Bosons with frustrated hopping on the zigzag chain at fixed chemical potential: moment bootstrap

Each site of the infinite zigzag chain (short bonds join i to i + 1, and long bonds i to i + 2) holds any number of bosons, n = b†b. A site has 2 short bonds and 2 long bonds.
H = Σ_short (b_i†b_j + h.c.) + ½ Σ_long (b_i†b_j + h.c.) + 2 Σ n_i(n_i − 1) − (5/2) Σ n_i.
Bound e, the lowest energy per site over all particle numbers.

Bounds and proved ranges are rounded outwards (lower ends down, upper ends up). Gaps come from the rounded bounds.

For a first lower bound, dropping (b_i + b_j)†(b_i + b_j) ≥ 0 from every bond leaves 2n(n − 1) − (11/2)n on each site. For n = 0, 1, 2, … this convex function starts 0, −11/2, −7, −9/2, 2, so e ≥ −7.

Trial states give the upper bounds −3.092 from a mean-field product with ⟨n⟩ = 1.33 and |⟨b⟩| = 0.98; −3.172 from a product of clusters of 3 sites; −3.125, −3.211, −3.242 and −3.250 from matrix-product states of bond dimension 2, 4, 8 and 12.

The bootstrap works with the moments of a large periodic lattice's ground state, which stays a ground state when averaged over the space group, complex conjugation and the global phase. Let 1 be a neighbour of site 0 across a short bond and 2 be a neighbour across a long bond, and average over the choices. Then
e = −(5/2)⟨n⟩ + 2⟨b†²b²⟩ + 2⟨b₀†b₁⟩ + ⟨b₀†b₂⟩.
Minimizing this under constraints that the ground state obeys gives a lower bound. For any operators O, the matrix ⟨O†O′⟩ is positive (positivity), and ⟨[H, O]⟩ = 0 (stationarity). As no O can lower the energy, the matrix G(O, O′) = ½⟨O†[H, O′] + O′†[H, O]⟩ is positive too (stability). For example,
G(b, b) = (5/2)⟨n⟩ − 4⟨b†²b²⟩ − 2⟨b₀†b₁⟩ − ⟨b₀†b₂⟩
G(b†, b†) = −5/2 + (11/2)⟨n⟩ + 4⟨b†²b²⟩ + 2⟨b₀†b₁⟩ + ⟨b₀†b₂⟩
G(n, n) = −2⟨b₀†b₁⟩ − ⟨b₀†b₂⟩
G(b², b²) = ⟨b†²b²⟩ − 8⟨b†³b³⟩ − 4⟨b₀†²b₀b₁⟩ − 2⟨b₀†²b₀b₂⟩
G(b†b², b†b²) = −(3/2)⟨b†²b²⟩ − (19/2)⟨b†³b³⟩ − 4⟨b†⁴b⁴⟩ − 4⟨b₀†²b₀b₁⟩ − 2⟨b₀†²b₀b₂⟩ − 2⟨b₀†³b₀²b₁⟩ − ⟨b₀†³b₀²b₂⟩
G(b†², b†²) = −2 + 44⟨n⟩ + 47⟨b†²b²⟩ + 8⟨b†³b³⟩ + 8⟨b₀†b₁⟩ + 4⟨b₀†b₂⟩ + 4⟨b₀†²b₀b₁⟩ + 2⟨b₀†²b₀b₂⟩
G(b, b†b²) = −(3/2)⟨b†²b²⟩ − 4⟨b†³b³⟩ − 2⟨b₀†²b₀b₁⟩ − ⟨b₀†²b₀b₂⟩

The first rung is positivity for the operators 1, b₀², b₀³, and b, b† and n on site 0 and its 4 neighbours. Later rungs add stationarity and stability, which grow with the moments in use, and these groups of operators with their adjoints (not counting any that the first rung has):
hops (8 operators): b_i†b_j, n_j on bonds at site 0
far (48 operators): b within seven steps
two-step (20 operators): b_i†b_k for two-step paths that contain site 0, other than the hops
cubics (42 operators): b_i, n_i b_i, n_i b_j, b_i†b_j² on the hops' bonds
pairs (17 operators): b_i², b_i b_j there
quartics (25 operators): b_i†²b_i², b_i†²b_i b_j, n_i n_j there
integers: ⟨O†(n₀ − m)(n₀ − m − 1)O′⟩ is positive, for m = 0…3 and O of degree 2 or less
Each dual certificate is checked in interval arithmetic. Its residual is controlled by a priori bounds ⟨b†ᵏbᵏ⟩ ≤ 2.4, 3.3, 3.7, 4.6, … for k = 1, 2, …, which follow from G(bᵏ, bᵏ) ≥ 0.

Each row keeps the earlier constraints. Where there was a choice, the first column shows the gap that each candidate would leave, and the best was taken. Gaps to −3.250 are relative to the size of the best trial state's hopping energy, which is 1.47.
gap if added | added | moments | largest matrix | e ≥ | gap | seconds (other candidates excluded)
– | first rung | 11 | 6 | −4.501 | 85% | 0.03
– | stationarity and stability | 17 | 6 | −4.501 | 85% | 0.02
hops 38%, far 85%, two-step 54%, cubics 47%, pairs 85%, quartics 60%, integers 51% | hops | 84 | 14 | −3.802 | 38% | 0.04
far 37%, two-step 23%, cubics 31%, pairs 35%, quartics 24%, integers 38% | two-step | 179 | 34 | −3.591 | 23% | 0.2
far 23%, cubics 20%, pairs 22%, quartics 14%, integers 23% | quartics | 407 | 59 | −3.453 | 14% | 0.4
far 14%, cubics 13%, pairs 14%, integers 12% | integers | 441 | 59 | −3.427 | 12% | 0.7
far 12%, cubics 11%, pairs 12% | cubics | 610 | 59 | −3.414 | 11% | 1
far 11%, pairs 11% | far | 1191 | 59 | −3.405 | 11% | 6
– | pairs | 1191 | 59 | −3.404 | 10% | 5
The last rung has 175 stationarity equations. Its gap is 26% without stability, 20%* without quartics, 17% without hops, 17% without two-step, 12% without integers, 12% without cubics, 11% without far, 11% without stationarity and 11% without pairs. An asterisk means that the solver stalled short of the optimum, and the entry is the best that was certified with those constraints or some of them.

Some optimal moments of the first and last rungs follow. They are uncertified, and quantities at an optimum use their unrounded values. Extremizing a moment on the last rung, with the energy held below the best trial state's, proves a range for it. A dash marks a first-rung moment that isn't in e, or a range that wasn't calculated.
moment | first rung | last rung | proved range
⟨n⟩ | 1.50 | 1.34 | 1.06 to 1.60
⟨b†²b²⟩ | 0.75 | 0.77 | 0.26 to 1.30
⟨b₀†b₁⟩ | −0.75 | −0.56 | −0.88 to −0.26
⟨b₀†b₂⟩ | −0.750 | −0.469 | –
⟨n₀n₁⟩ | – | 1.705 | –
⟨b†³b³⟩ | – | 0.097 | –
At the last optimum, G(b, b†b²)² ≤ G(b, b) G(b†b², b†b²) reads 0.0919² ≤ 1.87 × 1.05. The density is strictly between 1 and 2, which excludes a Mott insulator of integer filling. In all, −3.404 ≤ e ≤ −3.250. Fitted to the last rung's moments, the operator A ≈ b₀ + 0.84n₀b₀ + 0.74 Σ_short b_j + 0.59 Σ_long b_j − 0.054n₀ Σ_short b_j − 0.17n₀ Σ_long b_j + 0.51 Σ_short n_j b_j + 0.25 Σ_long n_j b_j has ⟨A†A⟩ = 0.053 before rounding, against 1.3 for its first term alone, so its square is a nearly tight constraint.

With stationarity, stability, hops, two-step and quartics added, at other chemical potentials:
coefficient of Σ n | e ≥ | trial state's e | ⟨n⟩
−1/2 | −1.27 | −1.14 | 0.67 to 1.09
−3/2 | −2.235 | −2.141 | 0.86 to 1.31
−7/2 | −4.97 | −4.71 | 1.28 to 1.94
−9/2 | −6.73 | −6.48 | 1.55 to 2.18